Positive operators on three qubits: is (A + B)² ≥ A²?

X, Y, Z are Pauli matrices, and a string is a product of them. Show that A and B are nonnegative, and decide whether (A + B)² ≥ A², as it would be for numbers.
  (a) A = 5 − 3Z₂ + 3X₂X₃; B = 4 − Z₁X₃ + Z₂X₃ − 2X₂Z₃
  (b) A = 4 + Z₂ + 3X₂X₃; B = 6 − Z₁X₃ + 4Z₂X₃ − X₂Z₃
  (c) A = 7 − 4Z₂ − 4X₂X₃; B = 6 − 2Z₁X₃ + Z₂X₃ − 4X₂Z₃
  (d) A = 3 + Z₂ + 2X₂X₃; B = 5 + 2Z₁X₃ + Z₂X₃ − 3X₂Z₃

Bounds are rounded outwards (lower ones down, upper ones up).

(a) A sum Σ aP of mutually anticommuting strings squares to Σ a², so it is at least −√(Σ a²). Splitting the terms into such groups,
  −3Z₂ + 3X₂X₃ ≥ −√(9 + 9) = −3√2
and A ≥ 5 − 3√2 ≥ 0.75. Likewise
  −Z₁X₃ − 2X₂Z₃ ≥ −√(1 + 4) = −√5
  Z₂X₃ ≥ −1
and B ≥ 3 − √5 ≥ 0.76. If A and B commuted, that would settle it. But AB − BA = 12iY₂Z₃ − 6iY₂ + 12iY₃.

Anticommuting pairs drop out of the symmetric product: AB + BA = 40 + 6Z₁Z₂X₃ − 6X₃ − 24Z₂ − 6Z₁X₂ + 24X₂X₃ − 10Z₁X₃ + 10Z₂X₃ − 20X₂Z₃, and B² = 22 − 2Z₁Z₂ − 8Z₁X₃ − 4Y₂Y₃ + 8Z₂X₃ − 16X₂Z₃. The question is whether M = (A + B)² − A² = AB + BA + B² = 62 + 2H is nonnegative, where H = 3Z₁Z₂X₃ − 3X₃ − 12Z₂ − 3Z₁X₂ + 12X₂X₃ − 9Z₁X₃ + 9Z₂X₃ − 18X₂Z₃ − Z₁Z₂ − 2Y₂Y₃.

Take the state (unnormalized, with Z = 1 on ↑):
  3|↓↑↑⟩ − 4|↓↑↓⟩ + 2|↓↓↑⟩ + |↓↓↓⟩ on sites 1, 2 and 3, with ⟨Z₂⟩ = ⟨Z₁X₃⟩ = ⟨X₂Z₃⟩ = 2/3, ⟨X₃⟩ = ⟨Z₁Z₂⟩ = −2/3, ⟨Z₁X₂⟩ = −2/15, ⟨X₂X₃⟩ = −1/3, ⟨Y₂Y₃⟩ = −11/15, ⟨Z₂X₃⟩ = −14/15, ⟨Z₁Z₂X₃⟩ = 14/15
This gives ⟨H⟩ = 3·(14/15) − 3·(−2/3) − 12·(2/3) − 3·(−2/15) + 12·(−1/3) − 9·(2/3) + 9·(−14/15) − 18·(2/3) + 2/3 − 2·(−11/15) = −466/15 ≤ −31.0666. Then ⟨M⟩ = 62 + 2·(−466/15) = −2/15 ≤ −0.1333, so the inequality is false. M's least eigenvalue (uncertified) is about −0.237.

(b) Grouping the terms,
  Z₂ + 3X₂X₃ ≥ −√(1 + 9) = −√10
and A ≥ 4 − √10 ≥ 0.83. Likewise
  −Z₁X₃ − X₂Z₃ ≥ −√(1 + 1) = −√2
  4Z₂X₃ ≥ −4
and B ≥ 2 − √2 ≥ 0.58. But AB − BA = −2iY₂Z₃ − 24iY₂ + 6iY₃.

Now AB + BA = 48 − 2Z₁Z₂X₃ + 8X₃ + 12Z₂ − 6Z₁X₂ + 36X₂X₃ − 8Z₁X₃ + 32Z₂X₃ − 8X₂Z₃, and B² = 54 − 8Z₁Z₂ − 12Z₁X₃ − 8Y₂Y₃ + 48Z₂X₃ − 12X₂Z₃. The question is whether M = AB + BA + B² = 102 + 2H is nonnegative, where H = −Z₁Z₂X₃ + 4X₃ + 6Z₂ − 3Z₁X₂ + 18X₂X₃ − 10Z₁X₃ + 40Z₂X₃ − 10X₂Z₃ − 4Z₁Z₂ − 4Y₂Y₃.

Take the state:
  |↑↑↑⟩ − 3|↑↑↓⟩ + 6|↑↓↑⟩ + 5|↑↓↓⟩ on sites 1, 2 and 3, with ⟨Z₂⟩ = ⟨Z₁Z₂⟩ = −51/71, ⟨X₃⟩ = ⟨Z₁X₃⟩ = 54/71, ⟨Z₁X₂⟩ = −18/71, ⟨X₂X₃⟩ = −26/71, ⟨X₂Z₃⟩ = 42/71, ⟨Y₂Y₃⟩ = −46/71, ⟨Z₂X₃⟩ = ⟨Z₁Z₂X₃⟩ = −66/71
This gives ⟨H⟩ = 66/71 + 4·(54/71) + 6·(−51/71) − 3·(−18/71) + 18·(−26/71) − 10·(54/71) + 40·(−66/71) − 10·(42/71) − 4·(−51/71) − 4·(−46/71) = −3650/71 ≤ −51.4084. Then ⟨M⟩ = 102 + 2·(−3650/71) = −58/71 ≤ −0.8169, so the inequality is false. M's least eigenvalue is about −1.092.

(c) Grouping the terms,
  −4Z₂ − 4X₂X₃ ≥ −√(16 + 16) = −4√2
and A ≥ 7 − 4√2 ≥ 1.34. Likewise
  −2Z₁X₃ − 4X₂Z₃ ≥ −√(4 + 16) = −2√5
  Z₂X₃ ≥ −1
and B ≥ 5 − 2√5 ≥ 0.52. But AB − BA = 32iY₂Z₃ + 8iY₂ − 32iY₃.

Now AB + BA = 84 + 16Z₁Z₂X₃ − 8X₃ − 48Z₂ + 16Z₁X₂ − 48X₂X₃ − 28Z₁X₃ + 14Z₂X₃ − 56X₂Z₃, and B² = 57 − 4Z₁Z₂ − 24Z₁X₃ − 8Y₂Y₃ + 12Z₂X₃ − 48X₂Z₃. The question is whether M = AB + BA + B² = 141 + 2H is nonnegative, where H = 8Z₁Z₂X₃ − 4X₃ − 24Z₂ + 8Z₁X₂ − 24X₂X₃ − 26Z₁X₃ + 13Z₂X₃ − 52X₂Z₃ − 2Z₁Z₂ − 4Y₂Y₃.

Take these blocks side by side:
  |↑⟩ on site 1, with ⟨Z₁⟩ = 1
  5|↑↑⟩ − 2|↑↓⟩ + 4|↓↑⟩ + 4|↓↓⟩ on sites 2 and 3, with ⟨X₂⟩ = ⟨X₂X₃⟩ = 24/61, ⟨Z₂⟩ = −3/61, ⟨X₃⟩ = 12/61, ⟨X₂Z₃⟩ = 56/61, ⟨Y₂Y₃⟩ = −56/61, ⟨Z₂X₃⟩ = −52/61
A term's mean is the product of its parts' means in the blocks. This gives ⟨H⟩ = 8·(−52/61) − 4·(12/61) − 24·(−3/61) + 8·(24/61) − 24·(24/61) − 26·(12/61) + 13·(−52/61) − 52·(56/61) − 2·(−3/61) − 4·(−56/61) = −4446/61 ≤ −72.8852. Then ⟨M⟩ = 141 + 2·(−4446/61) = −291/61 ≤ −4.7704, so the inequality is false. M's least eigenvalue is about −5.189.

(d) Grouping the terms,
  Z₂ + 2X₂X₃ ≥ −√(1 + 4) = −√5
and A ≥ 3 − √5 ≥ 0.76. Likewise
  2Z₁X₃ − 3X₂Z₃ ≥ −√(4 + 9) = −√13
  Z₂X₃ ≥ −1
and B ≥ 4 − √13 ≥ 0.39. But AB − BA = −6iY₂Z₃ − 4iY₂ + 12iY₃.

Now AB + BA = 30 + 4Z₁Z₂X₃ + 2X₃ + 10Z₂ + 8Z₁X₂ + 20X₂X₃ + 12Z₁X₃ + 6Z₂X₃ − 18X₂Z₃, and B² = 39 + 4Z₁Z₂ + 20Z₁X₃ − 6Y₂Y₃ + 10Z₂X₃ − 30X₂Z₃. The question is whether M = AB + BA + B² = 69 + 2H is nonnegative, where H = 2Z₁Z₂X₃ + X₃ + 5Z₂ + 4Z₁X₂ + 10X₂X₃ + 16Z₁X₃ + 8Z₂X₃ − 24X₂Z₃ + 2Z₁Z₂ − 3Y₂Y₃.

Take the state:
  |↓↑↑⟩ − 2|↓↑↓⟩ + 3|↓↓↑⟩ + 3|↓↓↓⟩ on sites 1, 2 and 3, with ⟨Z₂⟩ = −13/23, ⟨X₃⟩ = 14/23, ⟨Z₁X₂⟩ = 6/23, ⟨Z₁Z₂⟩ = 13/23, ⟨Z₁X₃⟩ = −14/23, ⟨X₂X₃⟩ = −6/23, ⟨X₂Z₃⟩ = 18/23, ⟨Y₂Y₃⟩ = −18/23, ⟨Z₂X₃⟩ = −22/23, ⟨Z₁Z₂X₃⟩ = 22/23
This gives ⟨H⟩ = 2·(22/23) + 14/23 + 5·(−13/23) + 4·(6/23) + 10·(−6/23) + 16·(−14/23) + 8·(−22/23) − 24·(18/23) + 2·(13/23) − 3·(−18/23) = −795/23 ≤ −34.5652. Then ⟨M⟩ = 69 + 2·(−795/23) = −3/23 ≤ −0.1304, so the inequality is false. M's least eigenvalue is about −0.426.